Ising model on the fluorite lattice, with J₁, J₂, J₃′ and J₄

The infinite fluorite lattice has sites (0,0,0) of type A and (1,1,−1), (1,1,1) of type B, repeated with periods (2,2,0), (2,0,2) and (0,2,2), with metric R² = x² + y² + z². Each site has a spin σ = ±1, and H = Σ J σᵢσⱼ, counting each pair once, with couplings labelled by symmetry class.

class | R² | example | pairs per site
1 | 3 | (0,0,0) to (1,1,1), A–B | 8/3
2 | 4 | (−1,1,1) to (1,1,1), B–B | 2
3′ | 8 | (0,0,0) to (2,2,0), A–A | 2
4 | 11 | (0,0,0) to (3,1,1), A–B | 8

Bound the ground-state energy per site, E₀, for (J₁, J₂, J₃′, J₄) = (3, 1, −1, −1), (−3, 2, 1, 1), (8, −6, 4, −1) and (5, 4, 3, 1).

With spatial averages C = ⟨σᵢσⱼ⟩, the energy per site is E = (8/3)J₁C₁ + 2J₂C₂ + 2J₃′C₃′ + 8J₄C₄. An inequality that holds in every state of a small cluster can be averaged over all the cluster's symmetry images. That makes it a linear constraint on these moments in any configuration, periodic or not. Below, a, b, c, … are the values on a cluster's sites, in order, and brackets give the classes of their pairs. Each step adds a constraint that the last optimum violates, and minimizes E again. The steps were picked from a wider search, with the final certificate known.

For (3, 1, −1, −1), E = 8C₁ + 2C₂ − 2C₃′ − 8C₄. Term by term, E ≥ −20 at the moments (C₁, C₂, C₃′, C₄) = (−1, −1, 1, 1).
On the triangle a (0,0,0), b (3,−1,1), c (3,1,1) [bc in class 2; ab, ac in 4], ⟨(b+c−a)²⟩ = 3 + 2C₂ − 4C₄ ≥ 1, as the sum is odd, so L₁ = 1 + C₂ − 2C₄ ≥ 0. It was −2 at the last optimum; now linear programming gives E ≥ −16 at (−1, 1, 1, 1).
On the right triangle a (0,0,0), b (−2,2,0), c (1,1,1) [ac in 1; ab in 3′; bc in 4], (a−b+c)² ≥ 1 gives L₂ = 1 + C₁ − C₃′ − C₄ ≥ 0. It was −2; now E ≥ −12 at (−1, 1, −1, 1).
On (0,0,0), (1,1,1), (3,1,1) [ab in 1; bc in 2; ac in 4], (a+b−c)² ≥ 1 gives L₃ = 1 + C₁ − C₂ − C₄ ≥ 0. It was −2; now E ≥ −32/3 at (−1, −1/3, −1/3, 1/3).
On (0,0,0), (−1,1,1), (1,1,1) [ab, ac in 1; bc in 2], (a+b+c)² ≥ 1 gives L₄ = 1 + 2C₁ + C₂ ≥ 0. It was −4/3; now E ≥ −8 at (−1/2, 0, 0, 1/2).
The certificate is E + 8 = 2L₁ + 2L₂ + 2L₃ + 2L₄, in which no term is negative. From above, a search of periodic cells suggests σ = −1 only where x + y − z ≡ 0, 3, 5 mod 8 (6-site cell). Per cell 12 of 16, 6 of 12, 6 of 12 and 12 of 48 pairs are antiparallel, which matches the optimum, so E₀ = −8.
Relative to the ordering energy (a uniformly random configuration’s energy minus this one’s), 8, the gap went 150%, 100%, 50%, 33%, 0, and dropping one constraint reopens it to 33% (L₁), 25% (L₂), 50% (L₃) or 33% (L₄). For general couplings the multipliers are (3J₂ + 3J₃′ − 2J₁ − 18J₄)/6 on L₁, −2J₃′ on L₂, (2J₁ − 3J₂ + 3J₃′ − 6J₄)/3 on L₃ and (2J₁ + J₂ + J₃′ + 2J₄)/2 on L₄. Varying J₂ alone, the proof holds for −3 ≤ J₂ ≤ 3. Below −3 the structure is beaten by σ = +1 on type A and σ = −1 on type B, with moments (−1, 1, 1, −1).

For (−3, 2, 1, 1), E = −8C₁ + 4C₂ + 2C₃′ + 8C₄. With L₁ to L₄, E ≥ −22 at (1, −1, −1, −1).
On the sites of L₄, (b+c−a)² ≥ 1 gives L₅ = 1 − 2C₁ + C₂ ≥ 0. It was −2; now E ≥ −14 at (1, 1, −1, −1).
On (0,0,0), (2,2,0), (1,1,1) [ac, bc in 1; ab in 3′], (a+b−c)² ≥ 1 gives L₆ = 1 − 2C₁ + C₃′ ≥ 0. It was −2, but (0, −1, −1, −1) still reaches −14.
On the sites of L₁, (a+b+c)² ≥ 1 gives L₇ = 1 + C₂ + 2C₄ ≥ 0. It was −2; now E ≥ −10 at (1, 1, 1, −1).
On the sites of L₂, (b+c−a)² ≥ 1 gives L₈ = 1 − C₁ − C₃′ + C₄ ≥ 0. It was −2; now E ≥ −8 at (1/2, 0, 0, −1/2).
The certificate is E + 8 = (1/2)L₅ + 3L₆ + (7/2)L₇ + L₈. Take σ = −1 only where x + y − z ≡ 0, 1, 7 mod 8 (6-site cell). Per cell 4 of 16, 6 of 12, 6 of 12 and 36 of 48 pairs are antiparallel, which matches the optimum, so E₀ = −8.
Relative to the ordering energy, 8, the gap went 175%, 75%, 75%, 25%, 0, and dropping one constraint reopens it to 8.3% (L₅), 75% (L₆), 75% (L₇) or 25% (L₈). The simpler choice of σ = +1 on type A and σ = −1 on type B has moments (−1, 1, 1, −1), so the certificate's nonzero terms are L₅ = 4 and L₆ = 4, and it lies (1/2)·4 + 3·4 = 14 above the lower bound.

For (8, −6, 4, −1), E = (64/3)C₁ − 12C₂ + 8C₃′ − 8C₄. With L₁ to L₈, E ≥ −100/3 at (−1, 1, −1, −1).
On the sites of L₆, (a+b+c)² ≥ 1 gives L₉ = 1 + 2C₁ + C₃′ ≥ 0. It was −2; now E ≥ −20 at (0, 1, −1, 0).
On (0,0,0), (2,2,0), (2,0,2) [all pairs in class 3′], (a+b+c)² ≥ 1 gives L₁₀ = 1 + 3C₃′ ≥ 0. It was −2; now E ≥ −172/9 at (−1/3, 1, −1/3, −1/3).
On a (0,0,0), b (2,2,0), c (−1,1,1), d (2,0,2), e (0,2,2) [ac, ce in 1; ab, ad, ae, bd, be, de in 3′; bc, cd in 4], ⟨(a+b+c+d+e)²⟩ = 5 + 4C₁ + 12C₃′ + 4C₄ ≥ 1, so L₁₁ = 1 + C₁ + 3C₃′ + C₄ ≥ 0. It was −2/3; now E ≥ −56/3 at (−1/2, 1, 0, −1/2).
The certificate is E + 56/3 = (26/3)L₃ + 6L₉ + (2/3)L₁₁ + (10/3)(1 − C₂). Take σ = −1 only at (0,0,0), (2,0,2), (0,2,2), with periods (4,0,0), (0,4,0), (0,0,4) (12-site cell). Per cell 24 of 32, 0 of 24, 12 of 24 and 72 of 96 pairs are antiparallel, which matches the optimum, so E₀ = −56/3.
Relative to the ordering energy, 56/3, the gap went 79%, 7.1%, 2.4%, 0, and dropping one constraint reopens it to 60% (L₃), 21% (L₉) or 2.4% (L₁₁). For general couplings the multipliers are (3J₃′ − 2J₁ − 30J₄)/3 on L₃, 2J₁ − J₃′ + 6J₄ on L₉, (3J₃′ − 2J₁ − 6J₄)/3 on L₁₁ and (2J₁ − 6J₂ − 3J₃′ + 30J₄)/3 on (1 − C₂). Varying J₄ alone, the proof holds for −4/3 ≤ J₄ ≤ −2/3. Above −2/3 the structure is beaten by σ = +1 on type A and σ = −1 on type B, with moments (−1, 1, 1, −1).

For (5, 4, 3, 1), E = (40/3)C₁ + 8C₂ + 6C₃′ + 8C₄. With L₁ to L₁₁, E ≥ −32/3 at (−1/2, 0, 0, −1/2).
On a (0,0,0), b (2,2,0), c (1,−1,1), d (1,1,1), e (2,0,2) [ac, ad, bd, ce, de in 1; cd in 2; ab, ae, be in 3′; bc in 4], ⟨(a+b+c+d+e)²⟩ = 5 + 10C₁ + 2C₂ + 6C₃′ + 2C₄ ≥ 1, so L₁₂ = 2 + 5C₁ + C₂ + 3C₃′ + C₄ ≥ 0. It was −1; now E ≥ −10 at (0, −1, −1/3, 0).
The certificate is E + 10 = (13/3)L₄ + 3L₇ + (4/3)L₁₁ + (2/3)L₁₂. Take σ = −1 only at (0,0,0), (1,1,1), (1,3,3), with periods (2,0,2), (2,0,−2), (0,4,0) (6-site cell). Per cell 8 of 16, 12 of 12, 8 of 12 and 24 of 48 pairs are antiparallel, which matches the optimum, so E₀ = −10.
Relative to the ordering energy, 10, the gap went 6.7%, 0, and dropping one constraint reopens it to 17% (L₄), 60% (L₇) or 6.7% (L₁₂). Dropping just L₁₁ costs nothing. As C₄ = −L₄ + (1/2)L₇ − (1/2)L₁₁ + (1/2)L₁₂, any configuration within ε of E₀ has −(3/8)ε ≤ C₄ ≤ (3/4)ε.

The searches whose results were kept took 1 s.